Spectral gap of a quantum graph with eleven vertices and 17 wires

The wires are AC, AE, BD, BE, CD, CE, DG, EF, FI, FK, GH, GJ, HI of length 1; AB, CJ, DI, HJ of length 3. The Hamiltonian is −d²/dx², with ψ continuous and outgoing slopes that add up to zero at each vertex, so λ₁ = 0. Bound the gap λ₂. How far does it fall when a wire is cut at its midpoint?

Bounds are rounded outwards (lower ones down, upper ones up). Percentages and ratios come from the printed bounds.

Cutting FK disconnects the graph, so rearrangement compares it only with an interval of the same length 25 (Nicaise): λ₂ ≥ π²/625 ≥ 0.0157.

From above, take ψ linear on each wire, with A = −9, B = −7, C = −5, D = −1, E = −7, F = −3, G = 7, H = 9, I = 3, J = 10, K = −3.

wire | ℓ | ∫ψ′² | ∫ψ | ∫ψ²
AB | 3 | 4/3 | −24 | 193
AC | 1 | 16 | −7 | 151/3
AE | 1 | 4 | −8 | 193/3
BD | 1 | 36 | −4 | 19
BE | 1 | 0 | −7 | 49
CD | 1 | 16 | −3 | 31/3
CE | 1 | 4 | −6 | 109/3
CJ | 3 | 75 | 15/2 | 75
DG | 1 | 64 | 3 | 43/3
DI | 3 | 16/3 | 3 | 7
EF | 1 | 16 | −5 | 79/3
FI | 1 | 36 | 0 | 3
FK | 1 | 0 | −3 | 9
GH | 1 | 4 | 8 | 193/3
GJ | 1 | 9 | 17/2 | 73
HI | 1 | 36 | 6 | 39
HJ | 3 | 1/3 | 57/2 | 271
all | 25 | 323 | −5/2 | 3013/3

With its mean removed, λ₂ ≤ 323/(3013/3 − (−5/2)²/25) = 3876/12049 ≤ 0.3217.

On all such functions, ∫ψ′² − 0.3∫ψ² has the diagonal (1.833, 1.833, 2.733, 2.733, 3.6, 2.7, 2.7, 1.833, 1.833, 0.9667, 0.9) and the off-diagonals −1.05 for ℓ = 1 and −0.4833 for ℓ = 3. Of its pivots 1.83, 1.71, 2.09, 1.37, −2.35, 3.17, 2.67, 1.42, 0.998, 0.250, 0.354, one is negative, so these functions' gap exceeds 0.3. The rest of a general ψ vanishes at the vertices, adds its energy without a cross term, and costs at least π²/9. By Cauchy–Schwarz, 1/λ₂ ≤ 1/0.3 + 9/π², so λ₂ ≥ 0.2355. Dividing the wires into equal elements, the same two arguments give:

length | nodes | lower | upper | width/upper | time
1 | 19 | 0.2771 | 0.2852 | 2.8% | 1 ms
1/2 | 44 | 0.2783 | 0.2803 | 0.71% | 2 ms
1/4 | 94 | 0.27857 | 0.27907 | 0.18% | 5 ms
1/8 | 194 | 0.27864 | 0.27877 | 0.047% | 20 ms

On a wire of length ℓ, a solution of energy k² is fixed by its end values, which allows an exact count. The number of levels below k² is Σ⌊kℓ/π⌋ plus the number of negative Gaussian pivots of the vertex matrix with diagonal Σ cot kℓ and off-diagonals −1/sin kℓ.

Here every kℓ is below π, so only the pivots count.

k | pivots, A to K | count
0.52788 | 3.42, 3.12, 3.87, 2.44, −5.79, 5.83, 5.01, 2.63, 1.73, 0.082, 0.0020 | 1
0.52789 | 3.42, 3.12, 3.87, 2.44, −5.79, 5.83, 5.01, 2.63, 1.73, 0.082, −0.00079 | 2

The count alone gives 0.278657 ≤ λ₂ ≤ 0.278668, and its lower bound is 18 times the first one.

A cut only removes a constraint, so it cannot raise λ₂. The same count is repeated for each wire that lies on a loop.

cut | trial ψ at its vertices | new λ₂ ≥ | new λ₂ ≤ | change of midpoint
CJ | −5, 10 | 0.17603 | 0.17604 | −37%
DG | −1, 7 | 0.16351 | 0.16352 | −41%
BD | −7, −1 | 0.20483 | 0.20484 | −26%
FI | −3, 3 | 0.16875 | 0.16876 | −39%
HI | 9, 3 | 0.16521 | 0.16522 | −41%
AC | −9, −5 | 0.24217 | 0.24218 | −13%
CD | −5, −1 | 0.25085 | 0.25086 | −10%
DI | −1, 3 | 0.25374 | 0.25375 | −8.9%
EF | −7, −3 | 0.15513 | 0.15514 | −44%
GJ | 7, 10 | 0.22581 | 0.22582 | −19%
AB | −9, −7 | 0.27699 | 0.27700 | −0.60%
AE | −9, −7 | 0.26848 | 0.26849 | −3.7%
CE | −5, −7 | 0.26864 | 0.26865 | −3.6%
GH | 7, 9 | 0.26106 | 0.26107 | −6.3%
HJ | 9, 10 | 0.27391 | 0.27392 | −1.7%
BE | −7, −7 | 0.27749 | 0.27750 | −0.42%

Among these, the largest fall is 44%, for EF.